Second-order bounds on the dipole moment μ_z of H₂CAlH

H₂CAlH is planar (yz), with C–Al–H′ in that order along the twofold axis z. It has C–H = 1.10 Å, C–Al = 1.79 Å, Al–H′ = 1.57 Å and ∠HCAl = 123°. Ĥ is the Coulomb Hamiltonian of 8 electrons (14 more are frozen) in 9 orbitals: 6a₁² 2b₂² 7a₁² 2b₁² of Hartree–Fock (RHF) in cc-pVDZ, and the lowest 5 of the 6 virtual combinations closest to the STO-3G space. Its rounded integrals define a finite-basis problem, not the continuum one. Energies are in Eh, with totals counted from E(RHF) = −281.426 Eh. The Fock levels are 6a₁ −0.547, 2b₂ −0.523 (51% on C), 7a₁ −0.441 (43% on C), 2b₁ −0.263 (70% on C), 3b₂ 0.188 (96% on Al), 3b₁ 0.256 (69% on Al), 8a₁ 0.265 (53% on Al), 9a₁ 0.663 (45% on H) and 4b₂ 0.711. Percentages are uncertified weights of orbitals on sets of like atoms and, below, of vectors in excitations i → a of the RHF determinant (only the largest are listed).

ψ is the lowest of 1408 ¹A₁ states (in C₂v), and A is the dipole moment μ_z, Σqz over all charges q, about the centre of nuclear charge (in D). Operators are projected on these states. Enclose ⟨A⟩ in ψ with a width quadratic in the error of the trial states φ: Ritz vectors in the Hartree–Fock determinant's Krylov spaces. A sharp floor under the second level may be used. Bounds are rounded outwards. Widths are taken from the printed bounds; other table entries, intermediate steps and diagnostics use unrounded values.

As exceptions, shares of the width and ratios quoted in the text come from the printed numbers. The bound s on the sine of φ's angle to ψ is rounded up.

The one-electron matrix of A has the rounded eigenvalues −10.35, −4.17, −3.1, −2.62, 3.93, 5.18, 5.2, 7.54, 8.72, and the frozen electrons add −7.37. Filling the unrounded ones from either end with 4 pairs gives A₋ = −47.9 ≤ A ≤ A₊ = 46. The second ¹A₁ level (76% 2b₁ → 3b₁), rounded down, is β = 0.252. A verified Cholesky factorization of Ĥ − β plus a rank-one term proves that only ψ lies below it (this step needs the whole matrix, and is not timed below). Let E and a be the means in φ, r = (Ĥ − E)φ, σ = ‖r‖ and f = (A − a)φ. By Temple and Eckart, the sine of φ's angle to ψ is at most s = σ/√(σ² + (β − E)²).

For x ⊥ φ, subtracting [Ĥ, |x⟩⟨φ| − |φ⟩⟨x|] from A leaves ⟨A⟩ unchanged since ψ is an eigenstate (the hypervirial theorem). In φ, the mean becomes a′ = a − 2⟨r, x⟩ and the spread ρ = ‖f − Kx‖, where K is Ĥ − E projected off φ. Splitting ψ along and across φ then puts ⟨A⟩ between a′ ∓ 2sρ + s²(A∓ − a′ ∓ 2σ‖x‖), and solving Kx ≈ f removes the term linear in s.

Krylov 6 has E = −0.0547 and σ = 0.01293, so s = 0.01293/√(0.01293² + 0.3067²) ≈ 0.0422. It has a = 2.000, ‖f‖ = 7.025 and ⟨r, f⟩ = 0.0186. On f, K has mean 0.50254 and root mean square 0.52547, so the best multiple is x = (0.50254/0.52547²) f = 1.82 f, with ρ = 7.025×√(1 − (0.50254/0.52547)²) ≈ 2.05. With x minimizing ρ among m vectors f, Kf, …:
m | ms | ρ | ‖x‖ | a′ | 2sρ | lower | upper
0 | – | 7.02 | 0 | 2.000 | 0.592 | 1.3 | 2.7
1 | 8 | 2.05 | 12.8 | 1.932 | 0.173 | 1.67 | 2.19
2 | 26 | 1.48 | 13.6 | 1.922 | 0.124 | 1.70 | 2.13
4 | 45 | 0.510 | 14.7 | 1.913 | 0.0429 | 1.78 | 2.04
8 | 67 | 0.0536 | 15.1 | 1.902 | 0.00451 | 1.80 | 1.99
16 | 99 | 0.000460 | 15.1 | 1.902 | 3.88×10⁻⁵ | 1.81 | 1.99

At m = 8 the bounds are 1.902 − 0.00451 − 0.00177×(49.80 + 0.39) and 1.902 + 0.00451 + 0.00177×(44.10 + 0.39). The two terms in ρ are then 4.7% of the width, against 85% at m = 0. The last x is 48% 2b₁ → 3b₁, 30% 7a₁ → 8a₁ and 4.6% 2b₂ → 3b₂, and its largest contributions to a′ − a are −0.090 (2b₁ → 3b₁) and 0.010 (6a₁ → 8a₁).

Diagonalization gives 1.90091, from which these errors are counted. Each row uses the first m within 15% of its best width, and the last column divides its width by 0.451, the distance from RHF's 2.352 to the uncertified true 1.901 (A₋ or A₊ marks a bound no better than that):
φ | dimension | σ | s | error of a | of the last a′ | width at m = 0 | m used | lower | upper | relative width
RHF | 1 | 0.258 | 0.716 | 0.45 | −0.011 | 71 | 1 | −33 | 34 | 150
Krylov 2 | 2 | 0.0997 | 0.318 | 0.37 | −0.012 | 20 | 4 | −4 | 8 | 27
Krylov 4 | 4 | 0.0328 | 0.107 | 0.19 | −0.00017 | 4.1 | 8 | 1.3 | 2.5 | 2.7
Krylov 6 | 6 | 0.0129 | 0.0422 | 0.099 | 0.00063 | 1.4 | 8 | 1.80 | 1.99 | 0.42
Krylov 8 | 8 | 0.00475 | 0.0155 | 0.038 | 0.00020 | 0.47 | 8 | 1.887 | 1.914 | 0.060
Krylov 12 | 12 | 0.000923 | 0.00301 | −0.0014 | 1.4×10⁻⁶ | 0.087 | 16 | 1.90045 | 1.90132 | 0.0019

From Krylov 2 to Krylov 12, s falls 110-fold, the plain width 230-fold and the corrected one 14000-fold. The RHF value, 2.352267, is first excluded by Krylov 6, and Krylov 12 proves that correlation in this space lowers ⟨A⟩ by 0.45094 to 0.45182 D. ⟨A⟩ is positive, as Krylov 4 is the first to prove. Of the uncertified shift, −0.451, changes of occupation (chiefly 6a₁ −0.018, 7a₁ −0.022, 2b₁ −0.049, 3b₁ +0.049 and 8a₁ +0.030) supply −0.213. The other −0.238 is off-diagonal, A_pq times the density matrix, with its largest terms from 2b₁–3b₁ (2×3.47×(−0.0325) ≈ −0.23), 6a₁–8a₁ (2×0.949×0.0310 ≈ 0.059) and 2b₂–3b₂ (2×1.40×(−0.0127) ≈ −0.036).